From DQ towards DQG, one inequality at a time: HPNH with its H1–N–P–H2 dihedral at 90°, (4e, 4o)

The model geometry is planar Cs, with these bond lengths in Å: P–N 1.58; N–H1 1.03; P–H2 1.45. Angles: H1–N–P 109°, H2–P–N 99°. Dihedral: H1–N–P–H2 180°. From there the two halves turn rigidly about P–N, until the dihedral H1–N–P–H2 is 90°. H is the Coulomb Hamiltonian of 4 electrons in the 4 natural orbitals of a singlet CASSCF/cc-pVDZ solution, with 10 inner orbitals kept full. This finite model is defined by its integrals in double precision, and its lower bounds say nothing about the continuum.

Orbitals (main atomic weights):
1: σ(P–N); N 2p 62%, P 3p 27%
2: π(P–N); N 2p 53%, P 3p 30%
3: π*(P–N); P 3p 59%, N 2p 32%
4: σ*(P–N); P 3p 43%, N 2p 23%, non-valence 18%

The determinant Φ with occupations |2200⟩ lies at −396.2265 hartree. E is H's lowest singlet eigenvalue, in millihartree (mEh) from there, and −E will be called the correlation energy. Starting from the DQ lower bound, how much does each short violated inequality of type G buy?

Energy bounds are rounded outwards (lower ones down, upper ones up). The gaps and percentages that follow come from the printed numbers.

⟨H⟩ is linear in the one- and two-electron density matrices (the moments), so its minimum under conditions that every state obeys is a lower bound, here certified in interval arithmetic. The minimizing moments are called the optimum. With annihilators a, occupations n = a†a and their total N, ⟨B†B⟩ ≥ 0 for any linear combination B of monomials aa (D), a†a† (Q) or a†a (G). The moments are spin-invariant, and obey the sum rules ⟨X(N − 4)⟩ = ⟨XS_z⟩ = 0 for X = 1 or a†a.

Full CI (20 singlet functions) gives a state Ψ with the leading weights |2200⟩ 0.942, |2020⟩ 0.040, |1111⟩ 0.011, |0202⟩ 0.0050, |0022⟩ 0.00061, |2002⟩ 0.00027 and occupations 1.977, 1.907, 0.093, 0.023. Ψ proves E ≤ −65.25 and is numerically exact, so a lower bound's gap to that is its own slack. DQ gives E ≥ −195.4, a gap of 199% of the correlation energy, and DQG gives E ≥ −67.34 (3.2%, in 0.05 s). Each step below finds a few monomials that expose a violation in the last optimum, imposes the condition on all their combinations (a small block of its matrix), and minimizes again. Progress is given as a share of the way from DQ to DQG. Moments are uncertified, and those of the DQ optimum include the occupations 1.854, 1.854, 0.146, 0.146.

Step 1. The optimum violates G on orbitals 1 [σ(P–N)], 2 [π(P–N)], 3 [π*(P–N)] and 4 [σ*(P–N)]. Take B₁ = a†₄↓a₁↓, B₂ = a†₃↑a₂↑ and B₃ = a†₁↑a₄↑.
rounded mean of | Ψ | DQ
B₁†B₁ = n₁↓(1−n₄↓) = n₁↓ − n₁↓n₄↓ | 0.988 | 0.927
B₂†B₂ = n₂↑(1−n₃↑) = n₂↑ − n₂↑n₃↑ | 0.953 | 0.927
B₃†B₃ = (1−n₁↑)n₄↑ = n₄↑ − n₁↑n₄↑ | 0.011 | 0.073
B₁†B₂ = a†₁↓a₄↓a†₃↑a₂↑ = −a†₁↓a†₃↑a₄↓a₂↑ | 0.011 | 0.000
B₁†B₃ = a†₁↓a₄↓a†₁↑a₄↑ = a†₁↑a†₁↓a₄↓a₄↑ | −0.074 | −0.266
B₂†B₃ = a†₂↑a₃↑a†₁↑a₄↑ = −a†₁↑a†₂↑a₄↑a₃↑ | −0.041 | −0.259
For B = B₁ + B₂ + 3B₃, the last column gives ⟨B†B⟩ = 0.927 + 0.927 + 9×0.073 + 2×0.000 − 6×0.266 − 6×0.259 = −0.639, against 1.372 in Ψ. Then E ≥ −166.9, up by 28.5, and 22% of the way.

Step 2. The optimum violates G on orbitals 1 [σ(P–N)], 2 [π(P–N)], 3 [π*(P–N)] and 4 [σ*(P–N)]. Take B₁ = a†₃↓a₂↓, B₂ = a†₂↑a₃↑ and B₃ = a†₁↑a₄↑.
rounded mean of | Ψ | after step 1
B₁†B₁ = n₂↓(1−n₃↓) = n₂↓ − n₂↓n₃↓ | 0.953 | 0.896
B₂†B₂ = (1−n₂↑)n₃↑ = n₃↑ − n₂↑n₃↑ | 0.046 | 0.104
B₃†B₃ = (1−n₁↑)n₄↑ = n₄↑ − n₁↑n₄↑ | 0.011 | 0.059
B₁†B₂ = a†₂↓a₃↓a†₂↑a₃↑ = a†₂↑a†₂↓a₃↓a₃↑ | −0.196 | −0.231
B₁†B₃ = a†₂↓a₃↓a†₁↑a₄↑ = −a†₁↑a†₂↓a₄↑a₃↓ | −0.059 | −0.271
B₂†B₃ = a†₃↑a₂↑a†₁↑a₄↑ = −a†₁↑a†₃↑a₄↑a₂↑ | 0.016 | −0.032
For B = B₁ + B₂ + 2B₃, the last column gives ⟨B†B⟩ = 0.896 + 0.104 + 4×0.059 − 2×0.231 − 4×0.271 − 4×0.032 = −0.438, against 0.479 in Ψ. Then E ≥ −137.9, up by 29.0, and 45% of the way.

Step 3. The optimum violates G on orbitals 1 [σ(P–N)], 2 [π(P–N)], 3 [π*(P–N)] and 4 [σ*(P–N)]. Take B₁ = a†₂↑a₁↑ and B₂ = a†₃↓a₄↓.
rounded mean of | Ψ | after step 2
B₁†B₁ = n₁↑(1−n₂↑) = n₁↑ − n₁↑n₂↑ | 0.044 | 0.021
B₂†B₂ = (1−n₃↓)n₄↓ = n₄↓ − n₃↓n₄↓ | 0.009 | 0.004
B₁†B₂ = a†₁↑a₂↑a†₃↓a₄↓ = a†₁↑a†₃↓a₄↓a₂↑ | −0.005 | −0.057
In the last column the cross term's size exceeds the Cauchy–Schwarz limit √(0.021×0.004) = 0.009. For B = B₁ + B₂, ⟨B†B⟩ = 0.021 + 0.004 − 2×0.057 = −0.089, against 0.043 in Ψ. Then E ≥ −131.1, up by 6.8, and 50% of the way.

Step 4. The optimum violates G on orbitals 1 [σ(P–N)], 2 [π(P–N)], 3 [π*(P–N)] and 4 [σ*(P–N)]. Take B₁ = a†₄↑a₂↓ and B₂ = a†₁↑a₃↓.
rounded mean of | Ψ | after step 3
B₁†B₁ = n₂↓(1−n₄↑) = n₂↓ − n₂↓n₄↑ | 0.946 | 0.928
B₂†B₂ = (1−n₁↑)n₃↓ = n₃↓ − n₁↑n₃↓ | 0.004 | 0.025
B₁†B₂ = a†₂↓a₄↑a†₁↑a₃↓ = a†₁↑a†₂↓a₄↑a₃↓ | 0.059 | 0.200
In the last column the cross term's size exceeds the Cauchy–Schwarz limit √(0.928×0.025) = 0.152. For B = B₁ − 4B₂, ⟨B†B⟩ = 0.928 + 16×0.025 − 8×0.200 = −0.272, against 0.538 in Ψ. Then E ≥ −128.3, up by 2.8, and 52% of the way.

Step 5. The optimum violates G on orbitals 3 [π*(P–N)] and 4 [σ*(P–N)]. Take B₁ = a†₄↑a₃↓ and B₂ = a†₃↑a₄↓.
rounded mean of | Ψ | after step 4
B₁†B₁ = n₃↓(1−n₄↑) = n₃↓ − n₃↓n₄↑ | 0.042 | 0.014
B₂†B₂ = (1−n₃↑)n₄↓ = n₄↓ − n₃↑n₄↓ | 0.007 | 0.007
B₁†B₂ = a†₃↓a₄↑a†₃↑a₄↓ = −a†₃↑a†₃↓a₄↓a₄↑ | −0.004 | −0.019
In the last column the cross term's size exceeds the Cauchy–Schwarz limit √(0.014×0.007) = 0.010. For B = B₁ + B₂, ⟨B†B⟩ = 0.014 + 0.007 − 2×0.019 = −0.017, against 0.041 in Ψ. Then E ≥ −128.2, up by 0.1, and 52% of the way.

Step 6. The optimum violates G on orbitals 1 [σ(P–N)], 2 [π(P–N)], 3 [π*(P–N)] and 4 [σ*(P–N)]. Take B₁ = a†₃↑a₂↑, B₂ = a†₃↓a₂↓ and B₃ = a†₁↑a₄↑.
rounded mean of | Ψ | after step 5
B₁†B₁ = n₂↑(1−n₃↑) = n₂↑ − n₂↑n₃↑ | 0.953 | 0.943
B₂†B₂ = n₂↓(1−n₃↓) = n₂↓ − n₂↓n₃↓ | 0.953 | 0.943
B₃†B₃ = (1−n₁↑)n₄↑ = n₄↑ − n₁↑n₄↑ | 0.011 | 0.049
B₁†B₂ = a†₂↑a₃↑a†₃↓a₂↓ = −a†₂↑a†₃↓a₃↑a₂↓ | 0.005 | 0.001
B₁†B₃ = a†₂↑a₃↑a†₁↑a₄↑ = −a†₁↑a†₂↑a₄↑a₃↑ | −0.041 | −0.165
B₂†B₃ = a†₂↓a₃↓a†₁↑a₄↑ = −a†₁↑a†₂↓a₄↑a₃↓ | −0.059 | −0.182
For B = B₁ + B₂ + 5B₃, the last column gives ⟨B†B⟩ = 0.943 + 0.943 + 25×0.049 + 2×0.001 − 10×0.165 − 10×0.182 = −0.357, against 1.191 in Ψ. Then E ≥ −124.8, up by 3.4, and 55% of the way.

Step 7. The optimum violates G on orbitals 1 [σ(P–N)], 2 [π(P–N)], 3 [π*(P–N)] and 4 [σ*(P–N)]. Take B₁ = a†₃↑a₂↑, B₂ = a†₂↓a₃↓ and B₃ = a†₁↑a₄↑.
rounded mean of | Ψ | after step 6
B₁†B₁ = n₂↑(1−n₃↑) = n₂↑ − n₂↑n₃↑ | 0.953 | 0.941
B₂†B₂ = (1−n₂↓)n₃↓ = n₃↓ − n₂↓n₃↓ | 0.046 | 0.058
B₃†B₃ = (1−n₁↑)n₄↑ = n₄↑ − n₁↑n₄↑ | 0.011 | 0.049
B₁†B₂ = a†₂↑a₃↑a†₂↓a₃↓ = a†₂↑a†₂↓a₃↓a₃↑ | −0.196 | −0.196
B₁†B₃ = a†₂↑a₃↑a†₁↑a₄↑ = −a†₁↑a†₂↑a₄↑a₃↑ | −0.041 | −0.140
B₂†B₃ = a†₃↓a₂↓a†₁↑a₄↑ = −a†₁↑a†₃↓a₄↑a₂↓ | 0.011 | −0.007
For B = B₁ + 3B₂ + 3B₃, the last column gives ⟨B†B⟩ = 0.941 + 9×0.058 + 9×0.049 − 6×0.196 − 6×0.140 − 18×0.007 = −0.238, against 0.242 in Ψ. Then E ≥ −123.0, up by 1.8, and 57% of the way.

Step 8. The optimum violates G on orbitals 1 [σ(P–N)], 2 [π(P–N)], 3 [π*(P–N)] and 4 [σ*(P–N)]. Take B₁ = a†₄↓a₁↓, B₂ = a†₃↓a₂↓ and B₃ = a†₂↑a₃↑.
rounded mean of | Ψ | after step 7
B₁†B₁ = n₁↓(1−n₄↓) = n₁↓ − n₁↓n₄↓ | 0.988 | 0.950
B₂†B₂ = n₂↓(1−n₃↓) = n₂↓ − n₂↓n₃↓ | 0.953 | 0.949
B₃†B₃ = (1−n₂↑)n₃↑ = n₃↑ − n₂↑n₃↑ | 0.046 | 0.051
B₁†B₂ = a†₁↓a₄↓a†₃↓a₂↓ = −a†₁↓a†₃↓a₄↓a₂↓ | 0.016 | 0.016
B₁†B₃ = a†₁↓a₄↓a†₂↑a₃↑ = −a†₁↓a†₂↑a₄↓a₃↑ | −0.059 | −0.175
B₂†B₃ = a†₂↓a₃↓a†₂↑a₃↑ = a†₂↑a†₂↓a₃↓a₃↑ | −0.196 | −0.180
For B = B₁ + B₂ + 5B₃, the last column gives ⟨B†B⟩ = 0.950 + 0.949 + 25×0.051 + 2×0.016 − 10×0.175 − 10×0.180 = −0.344, against 0.573 in Ψ. Then E ≥ −120.3, up by 2.7, and 59% of the way.

Step 9. The optimum violates G on orbitals 1 [σ(P–N)], 2 [π(P–N)], 3 [π*(P–N)] and 4 [σ*(P–N)]. Take B₁ = a†₄↓a₁↓, B₂ = a†₃↓a₂↓ and B₃ = a†₁↑a₄↑.
rounded mean of | Ψ | after step 8
B₁†B₁ = n₁↓(1−n₄↓) = n₁↓ − n₁↓n₄↓ | 0.988 | 0.952
B₂†B₂ = n₂↓(1−n₃↓) = n₂↓ − n₂↓n₃↓ | 0.953 | 0.939
B₃†B₃ = (1−n₁↑)n₄↑ = n₄↑ − n₁↑n₄↑ | 0.011 | 0.048
B₁†B₂ = a†₁↓a₄↓a†₃↓a₂↓ = −a†₁↓a†₃↓a₄↓a₂↓ | 0.016 | 0.008
B₁†B₃ = a†₁↓a₄↓a†₁↑a₄↑ = a†₁↑a†₁↓a₄↓a₄↑ | −0.074 | −0.168
B₂†B₃ = a†₂↓a₃↓a†₁↑a₄↑ = −a†₁↑a†₂↓a₄↑a₃↓ | −0.059 | −0.168
For B = B₁ + B₂ + 5B₃, the last column gives ⟨B†B⟩ = 0.952 + 0.939 + 25×0.048 + 2×0.008 − 10×0.168 − 10×0.168 = −0.253, against 0.918 in Ψ. Then E ≥ −115.5, up by 4.8, and 62% of the way.

Step 10. The optimum violates G on orbitals 1 [σ(P–N)] and 2 [π(P–N)]. Take B₁ = a†₂↑a₁↓ and B₂ = a†₁↑a₂↓.
rounded mean of | Ψ | after step 9
B₁†B₁ = n₁↓(1−n₂↑) = n₁↓ − n₁↓n₂↑ | 0.042 | 0.012
B₂†B₂ = (1−n₁↑)n₂↓ = n₂↓ − n₁↑n₂↓ | 0.007 | 0.009
B₁†B₂ = a†₁↓a₂↑a†₁↑a₂↓ = −a†₁↑a†₁↓a₂↓a₂↑ | −0.004 | −0.017
In the last column the cross term's size exceeds the Cauchy–Schwarz limit √(0.012×0.009) = 0.010. For B = B₁ + B₂, ⟨B†B⟩ = 0.012 + 0.009 − 2×0.017 = −0.013, against 0.041 in Ψ. Then E ≥ −115.3, up by 0.2, and 63% of the way.

Some later steps, taken in the same way:
step | type | the block's lowest eigenvalue | E ≥ | of the way | gap over −E
15 | G | −0.0014 | −114.5 | 63% | 75%
18 | G | −0.00084 | −114.4 | 63% | 75%

At step 10, withdrawing the block of step 1, 2, 3, 4, 5, 6, 7, 8, 9 or 10 would cost 0.1, 1.7, under 0.1, 0.4, under 0.1, 3.8, 8.8, 0.5, 5.0 or 0.2 mEh. After step 18 the search finds nothing more to add. After step 18, the whole matrix still has an eigenvalue of −0.15 in G.